Borromean windows of AAABB and its parts, in hollow wells

Particles move in the three-dimensional continuum at zero total momentum, with H = Σkᵢpᵢ² + gΣxᵢⱼ v(rᵢⱼ), p = −i∇ and v(r) = −r² exp(−r). Here k = ħ²/2m is 1 for A and 1/5 for B, and x is 0 for AA, 1 for AB and 0.27 for BB. Like particles are bosons. For AAB, ABB, AAAB, AABB and AAABB, numbered as written, bound the critical g above which H has negative spectrum. Which can be bound while none of their parts is?

Bounds are rounded outwards (lower ones down, upper ones up), which can only narrow a proved window. The table's ratios come from the printed bounds, and are also rounded outwards.

Counting nodes at zero energy shows that p² + gv first binds at g₀ ∈ [0.21685, 0.21686]. So a pair binds at g₀(kᵢ + kⱼ)/x, which is in [0.2602, 0.2603] for AB and [0.3212, 0.3213] for BB.
If the kinetic energy T is at least Σaᵢⱼpᵢⱼ², with each pᵢⱼ conjugate to rᵢⱼ, then H ≥ 0 for g ≤ g₀ min(a/x). The naive shares (kᵢ + kⱼ)/(number of bodies − 1) drop each pair's overall motion, and Hall and Post's (kᵢ + kⱼ)(mᵢ + mⱼ)/Σm do not. Better still, take a simplex with squared edges Dᵢⱼ, put (Dⱼₗ − Dᵢₗ)/2Dᵢⱼ of each spectator's pₗ into pᵢⱼ, match T whenever pᵢ = −pⱼ and the rest vanish, and tune D until a is nearly proportional to x. Shares and their equations are exact rationals, used unrounded, and decimals of a/x are rounded down. In the other direction, a trial state has negative energy above g = ⟨T⟩/⟨−Σxv⟩.

AAB. For AB, the naive a/x = 3/5 gives 0.1301, and Hall and Post's 36/35 gives 0.2230. Edges D₁₂ = 64 and D₁₃ = 35 give p₁₂ = (p₁ − p₂)/2 and p₁₃ = (p₁ − p₃)/2 − (29/70)p₂. Matching needs
a₁₂ + (2048/1225) a₁₃ = 2
(1/4) a₁₂ + (1234/1225) a₁₃ = 6/5
so T = (26/1805) p₁₂² + (1715/1444) (p₁₃² + p₂₃²). Now a/x ≥ 1.187, and nothing binds up to 0.2574. A Gaussian with ⟨r²⟩ ≈ (103, 56.1) has ⟨T⟩ ≤ 0.09566 and ⟨Σxv⟩ ≤ −0.2545, so its energy is negative from g = 0.3759.

ABB. For AB and BB, the naive a/x = (3/5, 20/27) gives 0.1301, and Hall and Post's (0.6545, 1.346) gives 0.1419. Edges D₁₂ = 25 and D₂₃ = 17 give p₁₂ = (p₁ − p₂)/2 − (4/25)p₃ and p₂₃ = (p₂ − p₃)/2. Matching needs
1.4356 a₁₂ + (1/4) a₂₃ = 1.2
0.2312 a₁₂ + a₂₃ = 0.4
so T ≈ 0.7984 (p₁₂² + p₁₃²) + 0.2154 p₂₃². Now a/x ≥ (0.7983, 0.7978), and nothing binds up to 0.1730. A Gaussian with ⟨r²⟩ ≈ (59.3, 42.3) has ⟨T⟩ ≤ 0.07210 and ⟨Σxv⟩ ≤ −0.2855, so its energy is negative from g = 0.2526.

AAAB. For AB, the naive a/x = 2/5 gives 0.0867, and Hall and Post's 9/10 gives 0.1951. Edges D₁₂ = 79 and D₁₄ = 43 give p₁₂ = (p₁ − p₂)/2 and p₁₄ = (p₁ − p₄)/2 − (18/43)(p₂ + p₃). Matching needs
(3/2) a₁₂ + 1.6877 a₁₄ ≈ 2
(1/2) a₁₂ + 1.0133 a₁₄ ≈ 1.2
so T ≈ 0.00192 (p₁₂² + p₁₃² + p₂₃²) + 1.183 (p₁₄² + p₂₄² + p₃₄²). Now a/x ≥ 1.183, and nothing binds up to 0.2565. A Gaussian with ⟨r²⟩ ≈ (103, 56.1) has ⟨T⟩ ≤ 0.1427 and ⟨Σxv⟩ ≤ −0.3818, so its energy is negative from g = 0.3738.

AABB. For AB and BB, the naive a/x = (2/5, 0.4938) gives 0.0867, and Hall and Post's (3/5, 1.234) gives 0.1301. Edges D₁₂ = 144, D₁₃ = 87 and D₃₄ = 46 give p₁₂ = (p₁ − p₂)/2, p₁₃ = (p₁ − p₃)/2 − (19/58)p₂ − (41/174)p₄ and p₃₄ = (p₃ − p₄)/2. Matching needs
a₁₂ + 2.7396 a₁₃ ≈ 2
(1/4) a₁₂ + 1.5793 a₁₃ + (1/4) a₃₄ ≈ 1.2
0.2796 a₁₃ + a₃₄ ≈ 0.4
so T ≈ 0.006473 p₁₂² + 0.7277 (p₁₃² + p₁₄² + p₂₃² + p₂₄²) + 0.1966 p₃₄². Now a/x ≥ (0.7276, 0.7280), and nothing binds up to 0.1577. A Gaussian with ⟨r²⟩ ≈ (97.6, 59.6, 34.1) has ⟨T⟩ ≤ 0.1231 and ⟨Σxv⟩ ≤ −0.5323, so its energy is negative from g = 0.2313.

AAABB. For AB and BB, the naive a/x = (3/10, 10/27) gives 0.0650, and Hall and Post's (0.5538, 1.139) gives 0.1200. Edges D₁₂ = 105, D₁₄ = 62 and D₄₅ = 28 give p₁₂ = (p₁ − p₂)/2, p₁₄ = (p₁ − p₄)/2 − (43/124)(p₂ + p₃) − (17/62)p₅ and p₄₅ = (p₄ − p₅)/2. Matching needs
(3/2) a₁₂ + 2.8681 a₁₄ ≈ 2
(1/2) a₁₂ + 1.6569 a₁₄ + (1/4) a₄₅ ≈ 1.2
0.3059 a₁₄ + a₄₅ ≈ 0.4
so T ≈ 0.00625 (p₁₂² + p₁₃² + p₂₃²) + 0.6941 (p₁₄² + p₁₅² + p₂₄² + p₂₅² + p₃₄² + p₃₅²) + 0.1877 p₄₅². Now a/x ≥ (0.6940, 0.6950), and nothing binds up to 0.1504. A Gaussian with ⟨r²⟩ ≈ (99.6, 59.5, 29.6) has ⟨T⟩ ≤ 0.1723 and ⟨Σxv⟩ ≤ −0.7790, so its energy is negative from g = 0.2212.

Sums of correlated Gaussians (their number and time in brackets) give upper bounds. A cluster also has negative spectrum once any part of it does, which gives the better upper bound 0.2603 for AAB (from AB) and 0.2603 for AAAB (from AB). The last column is the critical g relative to the g at which one of the cluster's pairs first binds, so it is at most 1.
cluster | critical g ≥ | ≤, small basis | ≤, large basis | ratio
AAB | 0.2574 | 0.2608 (8, 0.2 s) | 0.2616 (32, 2.3 s) | [0.988, 1.000]
ABB | 0.1730 | 0.2074 (8, 0.2 s) | 0.2066 (32, 2.2 s) | [0.664, 0.795]
AAAB | 0.2565 | 0.2656 (6, 0.3 s) | 0.2606 (28, 5.9 s) | [0.985, 1.000]
AABB | 0.1577 | 0.1921 (10, 0.9 s) | 0.1915 (48, 15 s) | [0.605, 0.736]
AAABB | 0.1504 | 0.1847 (6, 0.7 s) | 0.1834 (28, 22 s) | [0.577, 0.705]
For AAB no window below the pair's 0.2602 is proved. ABB is bound with no bound part for 0.2066 < g ≤ 0.2602. For AAAB no window below the pair's 0.2602 is proved. AABB has negative spectrum before any pair does, but ABB is only excluded up to 0.1730, so which of them binds first is undecided. AAABB has negative spectrum before any pair does, but AABB is only excluded up to 0.1577, so which of them binds first is undecided.